One electron on the bare nuclei of C₂H₅FSi (SMILES F/C=C/[SiH3])

The 9 nuclei of C₂H₅FSi are fixed by this idealized Z-matrix, in bohr and degrees:
F1
C2 F1 2.55
C3 C2 2.5 F1 121
Si4 C3 3.45 C2 126 F1 180
H5 C2 2.05 F1 111 C3 180
H6 C3 2.05 C2 119 F1 0
H7 Si4 2.8 C3 110 C2 120
H8 Si4 2.8 C3 110 C2 0
H9 Si4 2.8 C3 110 C2 −120
One nonrelativistic electron in ℝ³ has H = −½Δ − Σ Zᵢ/rᵢ in atomic units. We enclose the deepest levels of this ion, C₂H₅FSi³⁹⁺.

Bounds are rounded outwards (lower ones down, upper ones up). Percentages come from the printed numbers.

Near a nucleus Z, the other 8 attract by Φ + U₁ + U₂ + …, where the multipole Uₗ has the angular mean square (Mₗrˡ)²/(2l+1), so M₁ is the field. Its 1s level should be near e = −Z²/2 − Φ. Distances are shown rounded, but all sums use them unrounded.
F1: Φ = 6/2.55 + 6/4.40 + 14/7.67 + 1/3.80 + 1/4.82 + 2×1/9.26 + 1/8.46 ≈ 6.347, so e ≈ −46.847. The fields, 0.92 from C2, 0.31 from C3, 0.24 from Si4, 0.069 from H5 and 4 more, combine to M₁ = 1.56; M₂ = 0.453 and M₃ = 0.153.
Si4: Φ = 9/7.67 + 6/5.32 + 6/3.45 + 1/5.91 + 1/4.70 + 3×1/2.8 ≈ 5.493, so e ≈ −103.493. The fields, 0.50 from C3, 0.21 from C2, 0.15 from F1, 0.13 from H7 and 4 more, combine to M₁ = 0.790; M₂ = 0.163 and M₃ = 0.078.

Cutting space into disjoint balls and their exterior, with Neumann conditions, lowers every level. For a nucleus alone in a ball of radius d, the slopes of hydrogen's regular s and p solutions at Zd give floors, in units of Z²: Si (d = 1) has its first two levels above −0.501×196 and −0.127×196; F (d = 1.2) has its first two levels above −0.501×81 and −0.136×81; C (d = 0.7) has no level under −0.522×36; H (d = 0.6) has no level under −2.557. In Si4's ball the others attract by at most Σ Z/(distance − 1) ≈ 9/6.67 + 6/4.32 + 6/2.45 + 1/4.91 + 1/3.70 + 3×1/1.8, which rounds up to 7.4. The exterior's potential is harmonic, so it is lowest on some ball's surface. For each ball, here are that attraction, the floors under its first two levels, and the floor under the potential on its surface.
ball | others | first | second | surface
F1 | 9.6 | −50.2 | −20.7 | −17.1
C2 | 12.8 | −31.6 | – | −21.4
C3 | 12.6 | −31.4 | – | −21.2
Si4 | 7.4 | −105.6 | −32.3 | −21.4
H6 (the worst H) | 12.3 | −14.9 | – | −14.0
So at most 2 levels lie under ρ = −32.3, set by Si4's second level, and the ground energy is at least −105.6, against −800 for the united atom. The balls tried give no ρ a full hartree above the 1s levels of C, so those aren't enclosed.

With that count, Temple's lower bound lies about σ²/(−32.3 − e) under the energy of a trial function with variance σ². A plain 1s has σ² ≈ M₁²/Z² + 9M₂²/2Z⁴ + 45M₃²/Z⁶. The factor 1 + Σ Uₗ(1/(lZ²) + r/((l+1)Z)), over l ≤ L, cancels those multipoles and gains about 9M₁²/4Z⁴ + 15M₂²/2Z⁶ + 525M₃²/8Z⁸.
F1: σ² ≈ 1.56²/81 + 0.453²/1458 + 0.153²/11810 ≈ 0.030, and with every remainder bounded it is at most 0.031, costing 0.031/14.5 = 0.0021. Polarizing gains 0.00083 + 2.9×10⁻⁶ + 3.6×10⁻⁸, and leaves σ² ≤ 0.00019, 8.1×10⁻⁶, 5.4×10⁻⁶ for L = 1, 2, 3.
Si4: σ² ≈ 0.790²/196 + 0.163²/8537 + 0.078²/167323 ≈ 0.0032, and with every remainder bounded it is at most 0.0032, costing 0.0032/71.2 = 4.5×10⁻⁵. Polarizing gains 3.7×10⁻⁵ + 2.6×10⁻⁸ + 2.7×10⁻¹⁰, and leaves σ² ≤ 3.4×10⁻⁶, 4.8×10⁻⁸, 9.9×10⁻⁹ for L = 1, 2, 3.

Lehmann's method treats the 2 functions together: if (H−λ)(H−ρ) is negative on the span of m of them, m levels lie between λ and ρ. Terms between sites are bounded by Cauchy–Schwarz. This and Ritz's upper bounds take 0.2 s of interval arithmetic. The table has each level's enclosure without polarization, its widths before rounding as L grows, and the best enclosure.
level | near | L=0 | widths at L=1, 2, 3 | best | width/Φ
1 | Si4 | [−103.493497, −103.493451] | 5×10⁻⁸, 7×10⁻¹⁰, 1×10⁻¹⁰ | [−103.493488063, −103.493488061] | 4×10⁻⁸%
2 | F1 | [−46.8491, −46.8469] | 1×10⁻⁵, 5×10⁻⁷, 3×10⁻⁷ | [−46.8477944, −46.8477940] | 6×10⁻⁶%

To more digits F1's e is in [−46.8469589, −46.8469588], so level 2 lies between 0.000835 and 0.000836 below it. The balls' −105.6 was 2.0% too low.